Ground-state bootstrap of a double well coupled to three harmonic modes

On the whole of ℝ⁴, with ħ = 1, H = ½(p_x² + p_y² + p_z² + p_w²) + V and
  V = 0.5(x² − 2)² + 0.25(y − x²/4)² + 2(z − x²/2)² + 2(w − z)².
Bound the ground energy E₀ on both sides.

Bounds, including derived ones, are rounded outwards (lower ones down, upper ones up). Widths, growth factors and percentages come from the printed numbers, and keep two significant digits.

Expanded, V = 1.015625x⁴ − 0.125x²y − 2x²z − 2x² + 0.25y² + 4z² − 4zw + 2w² + 2. The ground state is invariant under x → −x. The partial derivatives of V are
  V_x = 4.0625x³ − 0.25xy − 4xz − 4x
  V_y = −0.125x² + 0.5y
  V_z = −2x² + 8z − 4w
  V_w = −4z + 4w
Stationarity, ⟨[H, O]⟩ = 0, gives
  O = xp_x: ⟨p_x²⟩ = (65⟨x⁴⟩ − 4⟨x²y⟩ − 64⟨x²z⟩ − 64⟨x²⟩)/16
  O = yp_y: ⟨p_y²⟩ = −0.125⟨x²y⟩ + 0.5⟨y²⟩
  O = zp_z: ⟨p_z²⟩ = −2⟨x²z⟩ + 8⟨z²⟩ − 4⟨zw⟩
  O = wp_w: ⟨p_w²⟩ = −4⟨zw⟩ + 4⟨w²⟩
  O = p_y: −0.125⟨x²⟩ + 0.5⟨y⟩ = 0
  O = p_z: −2⟨x²⟩ + 8⟨z⟩ − 4⟨w⟩ = 0
So E₀ = ⟨ε⟩, with ε = 3.046875x⁴ − 0.3125x²y − 5x²z − 4x² + 0.5y² + 8z² − 8zw + 4w² + 2.

Every state has ⟨O†O⟩ ≥ 0, and the ground state also has ⟨O†[H, O]⟩ ≥ 0, as O cannot lower its energy. For O = ∂_x + W, with a polynomial W, these are ⟨P⟩ ≥ 0 and ⟨N⟩ ≥ 0, where
  P = xV_x + W² − W_x, N = ½V_xx − 2WV_x + 0.5|∇W|², and likewise in the other variables.

From below:
  O = ∂_x + 0.2x: P₁ = 4.0625x⁴ − 0.25x²y − 4x²z − 3.96x² − 0.2
  O = ∂_y + 0.7y − 0.2x²: P₂ = 0.04x⁴ − 0.405x²y + 0.99y² − 0.7
  O = ∂_z + 2.5z − 0.9w − 0.8x²: P₃ = 0.64x⁴ − 6x²z + 1.44x²w + 14.25z² − 8.5zw + 0.81w² − 2.5
  O = ∂_w − 0.9z + 1.7w − 0.4x²: P₄ = 0.16x⁴ + 0.72x²z − 1.36x²w + 0.81z² − 7.06zw + 6.89w² − 1.7
  ε − 0.5P₁ − 0.5P₂ − 0.5P₃ − 0.5P₄ = 0.595625x⁴ + 0.015x²y − 0.36x²z − 0.04x²w − 2.02x² + 0.005y² + 0.47z² − 0.22zw + 0.15w² + 4.55
This equals 2.4 + vᵀGv, where the positive pivots of G's Gaussian elimination show that it is a sum of squares:
  v = (w, z, y, x², 1), G = [0.15, −0.11, 0, −0.02, 0; −0.11, 0.47, 0, −0.18, 0; 0, 0, 0.005, 0.0075, 0; −0.02, −0.18, 0.0075, 0.595625, −1.01; 0, 0, 0, −1.01, 2.15], pivots ≈ 0.15, 0.39, 0.0050, 0.48, 0.044
Hence E₀ ≥ 2.4.

Give weight 1 to x and weight 2 to y, z, w and each momentum. Both conditions, for all O up to a total weight, and stationarity, for products of two such O, form a semidefinite program in the moments. Its least and greatest ⟨H⟩ bound E₀, and its duals are checked exactly. The width between the bounds is relative to the zero-point energy, E₀ − min V ≈ 4.04.

constraints | free moments | lower | upper | width | seconds
⟨V⟩ with position moments only | 14 | 0 | none | — | 0.02
weight 2, without ⟨O†[H, O]⟩ ≥ 0 | 8 | 2.65 | none | — | 0.03
weight 2 (10 operators) | 8 | 2.65 | 4.56 | 0.47 | 0.06
weight 3 (18 operators) | 24 | 3.92 | 4.38 | 0.11 | 0.07
weight 4 (54 operators) | 62 | 4.03774 | 4.051 | 0.0033 | 1
weight 5 (90 operators) | 172 | 4.037933 | 4.038026 | 2.3×10⁻⁵ | 14

Trial states give E₀ ≤ 4.39 (Hartree product) and E₀ ≤ 4.037952 (26 oscillator states a variable). The bootstrap's upper bound passes the first at weight 3.

With constraints left out at weight 4, each bound's distance from the opposite end of the best interval, [4.037933, 4.037952], grows by the factor in brackets:

restriction | lower | upper
⟨O†[H, O]⟩ ≥ 0 only to weight 3, stationarity kept | 3.995 (×200) | 4.38 (×26)
⟨O†O⟩ only to weight 3 | 4.0336 (×21) | 4.112 (×5.7)
no O of weight 4 acts on x | 3.945 (×440) | 4.38 (×26)
no O of weight 4 acts on z | 4.0335 (×21) | 4.129 (×7.0)
no O of weight 4 acts on w | 4.0347 (×15) | 4.123 (×6.5)

The same constraints bound other means. The further columns are uncertified.

mean of | certified at weight 4 | a loose optimum at weight 2, without ⟨O†[H, O]⟩ ≥ 0 | Hartree product state
y | [0.2853, 0.2903] | 0.51 | 0.24
z | [0.5706, 0.5806] | 1.02 | 0.49
w | [0.5706, 0.5806] | 1.02 | 0.49
x² | [1.141, 1.162] | 2.03 | 0.98
y² | [0.7994, 0.8029] | 0.96 | 0.77
z² | [0.625, 0.640] | 1.25 | 0.42
w² | [0.722, 0.736] | 1.37 | 0.49
x²y² | [0.952, 0.975] | not fixed | 0.75
zw | [0.504, 0.519] | 1.14 | 0.24

The covariance of x² and y² is in [0.019, 0.063], so they are correlated. The variance of z is at least 0.287, so the dipole sum rule makes its polarizability at least 4 × 0.287² ≥ 0.329. A Gaussian with variances 0.16, 0.71, 0.18 and 0.25, centred at (1.1, 0.34, 0.67, 0.67), gives E₀ ≤ 4.587, above the best upper bound by 14% of the zero-point energy.